Ground-state bootstrap of an anharmonic well in a magnetic field

A spinless particle of unit mass and charge moves in ℝ³, with ħ = 1, in a uniform field B = 4 along z. H = ½(p − A)² + V, with A = ½B(−y, x, 0) and
  V = −2(x² + y² + z²) + (x² + y² + z²)² − (x²y² + x²z² + y²z²) − 3xyz.
Bound the ground energy E₀ on both sides.

Bounds, including those on V and trial energies, are rounded outwards (lower ones down, upper ones up). Widths, growth factors and percentages come from the printed numbers.

Expanded,
  H = 0.5p_x² + 0.5p_y² + 0.5p_z² − 2xp_y + 2yp_x + x⁴ + x²y² + x²z² + y⁴ + y²z² + z⁴ − 3xyz − 2z².
Means are averaged over the symmetries (x, y) → (−x, −y); (y, z) → (−y, −z) with complex conjugation; (x, y, z) → (y, −x, −z). The equations of motion are
  i[H, x] = p_x + 2y
  i[H, y] = p_y − 2x
  i[H, z] = p_z
  i[H, p_x] = 2p_y − 4x³ − 2xy² − 2xz² + 3yz
  i[H, p_y] = −2p_x − 2x²y − 4y³ − 2yz² + 3xz
  i[H, p_z] = −2x²z − 2y²z − 4z³ + 3xy + 4z
and stationarity gives
  O = xp_x: ⟨p_x²⟩ + 2⟨xp_y⟩ + 2⟨yp_x⟩ − 4⟨x⁴⟩ − 2⟨x²y²⟩ − 2⟨x²z²⟩ + 3⟨xyz⟩ = 0
  O = yp_y: ⟨p_y²⟩ − 2⟨xp_y⟩ − 2⟨yp_x⟩ − 2⟨x²y²⟩ − 4⟨y⁴⟩ − 2⟨y²z²⟩ + 3⟨xyz⟩ = 0
  O = zp_z: ⟨p_z²⟩ − 2⟨x²z²⟩ − 2⟨y²z²⟩ − 4⟨z⁴⟩ + 3⟨xyz⟩ + 4⟨z²⟩ = 0
No operator lowers the ground energy, so ⟨O†[H, O]⟩ ≥ 0:
  O = x − iy: −⟨xp_y⟩ + ⟨yp_x⟩ + 2⟨x²⟩ + 2⟨y²⟩ + 1 ≥ 0
  O = p_x + ip_y: −2⟨p_x²⟩ − 2⟨p_y²⟩ + 4⟨x³p_y⟩ − 2⟨x²yp_x⟩ + 2⟨xy²p_y⟩ + 2⟨xz²p_y⟩ − 4⟨y³p_x⟩ − 2⟨yz²p_x⟩ + 3⟨xzp_x⟩ − 3⟨yzp_y⟩ + 7⟨x²⟩ + 7⟨y²⟩ + 2⟨z²⟩ ≥ 0
  O = p_x − ip_y: 2⟨p_x²⟩ + 2⟨p_y²⟩ − 4⟨x³p_y⟩ + 2⟨x²yp_x⟩ − 2⟨xy²p_y⟩ − 2⟨xz²p_y⟩ + 4⟨y³p_x⟩ + 2⟨yz²p_x⟩ − 3⟨xzp_x⟩ + 3⟨yzp_y⟩ + 7⟨x²⟩ + 7⟨y²⟩ + 2⟨z²⟩ ≥ 0
  O = p_x − ix: −⟨p_x²⟩ + 2⟨xp_y⟩ − 2⟨yp_x⟩ − 4⟨x⁴⟩ − 2⟨x²y²⟩ − 2⟨x²z²⟩ + 3⟨xyz⟩ + 6⟨x²⟩ + ⟨y²⟩ + ⟨z²⟩ + 0.5 ≥ 0
  O = p_z − iz: −⟨p_z²⟩ − 2⟨x²z²⟩ − 2⟨y²z²⟩ − 4⟨z⁴⟩ + 3⟨xyz⟩ + ⟨x²⟩ + ⟨y²⟩ + 10⟨z²⟩ − 1.5 ≥ 0
Products of x and p are Weyl-ordered.

The lowest Landau level and V ≥ −3.117, which a sum of squares proves, give E₀ ≥ −1.117. With mixed moments, H equals −0.4 + Σ v†Gv, where the positive pivots of G's Gaussian elimination show that it is a sum of squares:
  v = (z², y², x², 1), G = [1, 0.5, 0.5, −1.71; 0.5, 1, −0.298, −1.01; 0.5, −0.298, 1, −1.01; −1.71, −1.01, −1.01, 3.227], pivots ≈ 1.0, 0.75, 0.35, 0.065
    v†Gv = x⁴ − 0.596x²y² + x²z² + y⁴ + y²z² + z⁴ − 2.02x² − 2.02y² − 3.42z² + 3.227
  v = (p_z, ixy, iz), G = [0.5, 0.878, −0.833; 0.878, 1.596, −1.5; −0.833, −1.5, 1.42], pivots ≈ 0.50, 0.054, 0.0066
    v†Gv = 0.5p_z² + 1.596x²y² − 3xyz + 1.42z² − 0.833
  v = (p_y, ip_x, iy, x), G = [0.5, −0.496, −0.997, −1; −0.496, 0.5, 1, 0.997; −0.997, 1, 2.02, 2; −1, 0.997, 2, 2.02], pivots ≈ 0.50, 0.0080, 0.017, 0.017
    v†Gv = 0.5p_x² + 0.5p_y² − 2xp_y + 2yp_x + 2.02x² + 2.02y² − 1.994
So E₀ ≥ −0.4.

By themselves, squares O†O with O above weight 2 add nothing, since their leading terms can't cancel. They count in the rows that impose both ⟨O†O⟩ ≥ 0 and ⟨O†[H, O]⟩ ≥ 0. The weights are 1 for x, y and z and 2 for each momentum. The table has the least and greatest ⟨H⟩ that the constraints allow, for all O up to a weight, from exactly checked semidefinite duals. The width between them is relative to E₀ − min V ≈ 4.45.

constraints | free moments | lower | upper | width | seconds
squares only | 12 | −0.29 | none | — | 0.03
both, weight 2 | 13 | −0.29 | 1.96 | 0.51 | 0.03
both, weight 3 | 34 | 1.09 | 1.67 | 0.13 | 0.1
both, weight 4 | 70 | 1.3244 | 1.49 | 0.037 | 1
both, weight 5 | 138 | 1.33255 | 1.407 | 0.017 | 18

A trial state with 24 oscillator states a mode gives E₀ ≤ 1.33273. With constraints left out at weight 4, each bound's distance from the opposite end of the best interval, [1.33255, 1.33273], grows by the factor in brackets:

restriction | lower | upper
momenta appear in no product | 0.74 (×71) | 1.86 (×3.3)
no product of two momenta | 1.264 (×8.3) | 1.51 (×1.1)
no O above weight 2 mixes variables | 0.83 (×60) | 1.74 (×2.6)
⟨O†[H, O]⟩ ≥ 0 only to weight 3, stationarity kept | 1.10 (×28) | 1.67 (×2.1)
⟨O†O⟩ only to weight 3 | 1.17 (×20) | 1.56 (×1.4)

With ⟨H⟩ at most the trial state's energy, the constraints bound other means, beside uncertified values.

mean of | certified at weight 4 | an optimum with squares only
L = xp_y − yp_x | [1.10, 1.49] | 2.04
x² + y² | [0.96, 1.12] | 1.52
(x² + y²)² | [1.40, 1.73] | 2.30

The trial states (x + iy)ᵐ exp(−(x² + y²)/4v − z²/1.48) have energies
  m = 0: 0.25/v + 3159/370000 + 0.74v + 7v² ≤ 1.632 at v = 0.24
  m = 1: 0.5/v − 736841/370000 + 1.48v + 21v² ≤ 1.624 at v = 0.22
  m = 2: 0.75/v − 1476841/370000 + 2.22v + 42v² ≤ 1.883 at v = 0.2
At B = 0, weight 4 and a trial state put the ground energy in [0.1291, 0.1328], so the diamagnetic shift is in [1.19975, 1.20363]. Keeping the zero-field state adds B²⟨x² + y²⟩/8 ≈ 1.878, which is 56% above the shift's upper bound. In other fields, at weight 4:

B | E₀ | ⟨xp_y − yp_x⟩
2 | [0.51, 0.71] | [0.07, 0.49]
6 | [2.15, 2.46] | [0.8, 3.1]
8 | [3.02, 3.45] | [1.4, 4.5]